The order of the low levels of BeLiHe⁷⁺ (line with spacings R and 2R, R = 0.8 bohr)

Two electrons move in the continuum around fixed nuclei: Li, He and Be lie on a line in that order, with spacings R and 2R, where R = 0.8. In atomic units Ĥ = h₁ + h₂ + 1/r₁₂, with h = −∇²/2 − 3/r_Li − 2/r_He − 4/r_Be. Energies omit the nuclear repulsion, 6/0.8 + 8/1.6 + 12/2.4 = 17.5. The point group is C∞v, of whose rotations about the z axis only multiples of 45° are used to sort the states. Levels are numbered 1¹Σ⁺, 2¹Σ⁺, … in each sector. How much of their order can be proved?

Bounds are rounded outwards (lower ones down, upper ones up). Gaps come from the printed numbers.

The states of h below −2.55 are counted by the eigenvalues above 1 of its Birman–Schwinger kernel. Expanding that in 1518 Sturmians, with a bound on the rest, shows that eigenvalue number 18 is at most 0.967, so there are only 17: 7×σ + 4×π + δ. Gaussian orbitals |i⟩ approximate those, and 5×σ + 3×π more allow for correlation. Bounds on their residuals prove h ≥ Σ eᵢ|i⟩⟨i| − 2.55(1 − P), where P projects on all 28. These are the main ones used below, with their radius about the centre of charge, their mean inverse distance from each kind of centre (which shows where they sit) and their e:

orbital | √⟨r²⟩ | ⟨1/r_Li⟩ | ⟨1/r_He⟩ | ⟨1/r_Be⟩ | e
1σ | 1.21 | 0.42 | 0.64 | 3.97 | −10.522
2σ | 1.14 | 2.63 | 1.76 | 0.49 | −9.081
3σ | 1.02 | 1.58 | 1.80 | 0.72 | −6.451
1π | 1.34 | 0.75 | 0.93 | 0.72 | −4.757
4σ | 1.4 | 0.81 | 1.18 | 0.94 | −4.302

Without repulsion a configuration has its bare energy, the sum of its e. A state with an electron outside P is only known to lie above −10.522 − 2.55 = −13.072, a ceiling on every bound from these orbitals. Bazley's projection restores part of the repulsion: by Cauchy–Schwarz, 1/r₁₂ is at least the operator that is (Q r₁₂ Q)⁻¹ on a set Q of configurations and 0 elsewhere, so that replacement lowers every level. Here Q holds all 784 products, and the true Ĥ in the same space gives upper bounds (21 s). Each gap is relative to the level's distance below the one-electron ion at −10.519.

level | leading configuration (uncertified) | its bare energy | lower | upper | gap
1¹Σ⁺ | 1σ 2σ 93% | −10.522 − 9.081 = −19.603 | −19.160 | −19.137 | 0.27%
1³Σ⁺ | 1σ 2σ over 99% | −10.522 − 9.081 = −19.603 | −19.124 | −19.116 | 0.093%
2¹Σ⁺ | (1σ)² 91% | −10.522 − 10.522 = −21.044 | −18.905 | −18.676 | 2.8%
3¹Σ⁺ | (2σ)² 97% | −9.081 − 9.081 = −18.162 | −16.638 | −16.528 | 1.8%
2³Σ⁺ | 1σ 3σ 99% | −10.522 − 6.451 = −16.973 | −16.334 | −16.321 | 0.22%
4¹Σ⁺ | 1σ 3σ 97% | −10.522 − 6.451 = −16.973 | −16.285 | −16.257 | 0.49%
1³Π | 1σ 1π 92% | −10.522 − 4.757 = −15.279 | −14.675 | −14.665 | 0.24%
1¹Π | 1σ 1π 90% | −10.522 − 4.757 = −15.279 | −14.664 | −14.650 | 0.34%
3³Σ⁺ | 2σ 3σ 99% | −9.081 − 6.451 = −15.532 | −14.634 | −14.613 | 0.51%
5¹Σ⁺ | 2σ 3σ 81% | −9.081 − 6.451 = −15.532 | −14.213 | −14.101 | 3.1%
4³Σ⁺ | 1σ 4σ 86% | −10.522 − 4.302 = −14.824 | −14.152 | −14.132 | 0.55%

The same calculation puts every other level at −14.098 or above, so exactly 5·1 + 1·2 + 4·3 + 1·6 = 25 states lie lower, counting each level's spin and spatial degeneracy. The proved order is 1¹Σ⁺ < 1³Σ⁺ < 2¹Σ⁺ < 3¹Σ⁺ < 2³Σ⁺ < 4¹Σ⁺ < 1³Π < 1¹Π < 3³Σ⁺ < {5¹Σ⁺, 4³Σ⁺}, with overlapping enclosures in braces. Repulsion puts 1³Σ⁺ below 2¹Σ⁺, although 1σ 2σ starts 1.441 above (1σ)².

Separate Temple–Lehmann bounds with correlated Gaussians narrow 1¹Σ⁺ to [−19.13881, −19.13800], 1³Σ⁺ to [−19.1172001, −19.1171216], 2¹Σ⁺ to [−18.69215, −18.69139], 3¹Σ⁺ to [−16.5392, −16.5362], 4¹Σ⁺ to [−16.2633, −16.2599] and 1³Π to [−14.66757, −14.66606].

Where one configuration makes up at least half of both a triplet and a singlet of the same symmetry, the best of these enclosures test Hund's rule. The means are those of the pure configuration in each spin:

configuration | levels | ⟨r₁₂⟩ | ⟨1/r₁₂⟩ | singlet − triplet | lower level
1σ 2σ | 1³Σ⁺, 1¹Σ⁺ | 2.18, 2.17 | 0.485, 0.499 | [−0.0216884, −0.0207999] | singlet
1σ 3σ | 2³Σ⁺, 4¹Σ⁺ | 1.77, 1.75 | 0.662, 0.735 | [0.0577, 0.0741] | triplet
1σ 1π | 1³Π, 1¹Π | 1.75, 1.72 | 0.684, 0.739 | [0.00206, 0.01757] | triplet
2σ 3σ | 3³Σ⁺, 5¹Σ⁺ | 1.24, 0.926 | 0.944, 1.57 | [0.400, 0.533] | triplet